Relaxation rate of a birth–death process with inflow

A count n = 0, 1, 2, … rises by one at rate b(n) = 16 (inflow) and falls by one at rate d(n) = 0.05n(n − 1)(n − 2) + 6n/(n² + 1) (three-body loss + substrate-inhibited removal). Bound the generator's gap Δ, with no cut-off on n.

Bounds are rounded outwards (lower ones down, upper ones up), and the constant B in Hardy's inequality is rounded up. Percentages come from the printed bounds.

For any observable f, the differences f(n+1) − f(n) decay under a tridiagonal matrix whose row n is −d(n), a(n) = b(n) + d(n+1), −b(n+1). Constants drop out, so its lowest level is Δ. A positive trial vector with successive ratios v(n) gives Chen's Barta-type bound Δ ≥ inf κ(n), κ = a(n) − d(n)/v(n−1) − b(n+1)v(n).
With v = 1, κ = (3n⁶ + 3n⁵ + 3n⁴ − 3n³ − 120n² − 126n + 120)/[20(n² + 1)(n² + 2n + 2)], and runs 3, −0.6, −0.3, 87/170, 1.54, 2.82, …. Its least value is at n = 1, and gives no bound.

From π(n+1)/π(n) = b(n)/d(n+1), the equilibrium π runs 0.000012, 0.000065, 0.00044, 0.0033, 0.020, 0.078, 0.180, 0.254, 0.232, 0.143, 0.063, 0.020, 0.0048, …, with median 7. Hardy's inequality gives Δ ≥ 1/(4B), where B is the largest product of a tail's probability and the resistance Σ1/(πb) between it and the median. From the unrounded π, the largest on each side are 0.103 × 1.14 for n ≤ 5 and 0.232 × 0.516 for n ≥ 9. So Δ ≥ 1/(4 × 0.12) ≥ 2.08.

To force κ ≥ x, take p(n) = b(n+1)v(n) from the pivots p(n) = a(n) − x − b(n)d(n)/p(n−1). Long values of b, d and a are shown to five digits, but used unrounded:
n | b | d | a | p at x = 5.6, rounded down | at 5.7, up
0 | 16 | 0 | 19 | 13.4 | 13.3
1 | 16 | 3 | 18.4 | 9.21 | 9.1
2 | 16 | 2.4 | 18.1 | 8.33 | 8.19
3 | 16 | 2.1 | 1582/85 | 8.97 | 8.81
4 | 16 | 222/85 | 262/13 | 9.89 | 9.72
5 | 16 | 54/13 | 850/37 | 10.6 | 10.5
6 | 16 | 258/37 | 27.34 | 11.2 | 11.1
7 | 16 | 11.34 | 436/13 | 11.7 | 11.5
8 | 16 | 228/13 | 8581/205 | 12.2 | 11.8
9 | 16 | 5301/205 | 5312/101 | 13 | 11.9
10 | 16 | 3696/101 | 8057/122 | 15.4 | 11.2
11 | 16 | 6105/122 | 82.497 | 24.9 | 5.31
12 | 16 | 9642/145 | 8692/85 | – | −103
As p(11) ≥ b(12), continue with v = 1. Then κ(12 + j) − 5.6 ≥ (3j⁶ + 219j⁵ + 6551j⁴ + 102541j³ + 882156j² + 3927250j + 6982000)/[20(j² + 24j + 145)(j² + 26j + 170)] ≥ 0, so Δ ≥ 5.6. The pivot −103 shows that a finite block has a level at or below 5.7, so Δ ≤ 5.7.

The same two tests, with x optimized:
pivots kept | tail v | Δ ≥ | Δ ≤ | width over the best upper bound | seconds
2 | 1 | none | 11.8 | – | 0.2
4 | 1 | 0.402 | 8.21 | 138% | 0.2
6 | 1 | 2.43 | 7.34 | 87% | 0.2
9 | 1 | 5.23 | 6.12 | 16% | 0.2
11 | 1 | 5.625 | 5.707 | 1.5% | 0.2
13 | 1 | 5.65005 | 5.6527 | 0.047% | 0.2
15 | 1 | 5.65064 | 5.65068 | <0.001% | 0.2

So 5.65064 ≤ Δ ≤ 5.65068, a width of under 0.001% of the upper bound. Hardy reaches 37% of that bound. The test function n has ⟨b⟩/Var n ≈ 16.00/2.431, about 1.16 times that bound (uncertified).